Bounds on ground-state correlations in the Kondo lattice model on the chain at n = 1

Spin-½ electrons move on an infinite one-dimensional lattice. Each site i also has a localized spin ½, labelled i′. The bonds are j–(j+1). Each site has two bonds.

  H = −Σ_bonds t T_ij + Σ_sites J_K S_i·S_i′,

with T_ij = Σ_σ (c†_iσ c_jσ + h.c.), q_i = n_i − 1 and S_i the spin at i. Here t = 1 and J_K = 1. There is n = 1 electron per site, and e is the ground-state energy per site. What can be proved about ⟨S_0·S_0′⟩ and ⟨q_0²⟩ and about other local means, in any ground state averaged over the translations and point symmetries of H?

Bounds and proved ranges are rounded outwards (lower ends down, upper ends up). Percentages and ratios come from the printed numbers.

Averaging also over spin rotations and the particle–hole symmetry changes none of the means bounded here. The state's expectation values (moments) have the given density, and obey four more kinds of constraint. Minimizing and maximizing a mean over all symmetric moments that do so is a semidefinite program, whose dual certifies the range.

Positivity: ⟨O†O⟩ ≥ 0 for every O on one bond, and for all linear combinations of the following. Operators are taken from windows: those of radius 0 to 6, counted in bonds, around the sites 0 1 hold 2, 4, 6, 8, 10, 12 and 14 sites. The largest supplies c_i; {b_i, S_i′ c_i}. That of radius 3 supplies S_i; {n_i, n_i², S_i S_i′}; c_i c_i; c†_i c_j; c_i c_j; q_i c_j; S_i c_j; c†_i c_j c_j; S_i S_j; q_i c_l. Here a pair i, j is a bond; l is two bonds from i; b_iσ = (2n_i,−σ − 1)c_iσ. Adjoints and all spin components are included, and an index may be primed. These involve 793 moments and give e ≥ −1.4282.

Energy: a ground state lies below every trial state. Uncorrelated sites, filled at random so as to minimize just the on-site terms, have energy −0.75. A Fermi sea among frozen local spins (hardly any net spin) gives e ≤ −1.3126. Matrix-product states of bond dimension 16, 40 and 100 give e ≤ −1.3905, −1.3985 and −1.3993. So the moments' energy is held below −1.3993.

Stationarity: ⟨[H, O]⟩ = 0 for every number-conserving O. A search among O of low degree gave 13 independent equations with no new moments, raising the bound to −1.4262.

Stability: the state is a ground state of H − μN for some chemical potential μ, so ⟨O†[H − μN, O]⟩ ≥ 0. This is imposed for linear combinations of one-site operators from the window of radius 3. Particle–hole symmetry allows μ = 0, so they may add or remove particles. For Hermitian O it is the sum rule ⟨[O, [H, O]]⟩ ≥ 0:
  O = q_0 gives 2⟨T_01⟩ ≥ 0;
  O = Sᶻ_0 gives −(2/3)⟨S_0·S_0′⟩ + 0.5⟨T_01⟩ ≥ 0.

The table has the proved ranges as constraints are added, and then as some are weakened again.
constraints | ⟨S_0·S_0′⟩ | ⟨q_0²⟩ | seconds
single bonds and energy | −0.657 to 0.181 | 0.076 to 0.859 | <0.1
positivity and energy | −0.435 to −0.170 | 0.270 to 0.494 | 3
+ stationarity | −0.375 to −0.201 | 0.337 to 0.452 | 3
+ stability | −0.375 to −0.204 | 0.338 to 0.452 | 4
all four, with the mean-field ceiling −1.3126 | −0.419 to −0.076 | 0.309 to 0.545 | 3
no energy ceiling | −0.419 to −0.072 | 0.309 to 0.561 | 3
no energy ceiling and no stability | −0.534 to 0.250 | 0.000 to 1.000 | 2
For ⟨S_0·S_0′⟩, stationarity narrows the range by 34%, and stability then narrows it by 1.7%. With no ceiling it is 2.0 times as wide, and there stability cuts 56% of the range. For ⟨q_0²⟩, stationarity narrows the range by 49%. With no ceiling it is 2.2 times as wide, and there stability cuts 75% of the range.

With all constraints, and P_ij = c†_i↑ c†_i↓ c_j↓ c_j↑ + h.c., the proved ranges are these, beside uncertified values.
mean | bonds apart | proved range | best trial state | mean field
⟨q_0²⟩ | 0 | 0.338 to 0.452 | 0.387 | 0.462
⟨T_01⟩ | 1 | 1.024 to 1.196 | 1.104 | 1.244
⟨T_03⟩ | 3 | −0.403 to −0.035 | −0.234 | −0.375
⟨S_0·S_0′⟩ | 0 | −0.375 to −0.204 | −0.296 | −0.069
⟨S_0′·S_1′⟩ | 1 | −0.437 to 0.073 | −0.350 | −0.250
⟨S_0·S_1⟩ | 1 | −0.193 to −0.100 | −0.146 | −0.164
⟨S_0·S_2⟩ | 2 | −0.094 to 0.110 | 0.024 | 0.021
⟨S_0′·S_2′⟩ | 2 | −0.515 to 0.250 | 0.149 | 0.250
⟨S_0′·S_3′⟩ | 3 | −0.630 to 0.250 | −0.121 | −0.250
⟨S_0·S_3⟩ | 3 | −0.159 to 0.151 | −0.020 | −0.032
⟨S_0′·S_4′⟩ | 4 | −0.654 to 0.250 | 0.078 | 0.250
⟨q_0 q_1⟩ | 1 | −0.228 to −0.107 | −0.165 | −0.193
⟨q_0 q_2⟩ | 2 | −0.084 to 0.051 | −0.012 | −0.007
⟨q_0 q_3⟩ | 3 | −0.113 to 0.090 | −0.010 | −0.018
⟨P_01⟩ | 1 | 0.110 to 0.220 | 0.165 | 0.193
⟨P_02⟩ | 2 | −0.091 to 0.062 | −0.012 | −0.007

The sign of the spin correlation is antiferromagnetic for ⟨S_0·S_0′⟩ and ⟨S_0·S_1⟩, and left open for ⟨S_0′·S_1′⟩, ⟨S_0·S_2⟩, ⟨S_0′·S_2′⟩, ⟨S_0′·S_3′⟩, ⟨S_0·S_3⟩ and ⟨S_0′·S_4′⟩. The ranges exclude the mean-field value of ⟨q_0²⟩, ⟨T_01⟩ and ⟨S_0·S_0′⟩. The energy itself is known to 4.1% of the 0.6493 gained over the uncorrelated sites: −1.4262 ≤ e ≤ −1.3993.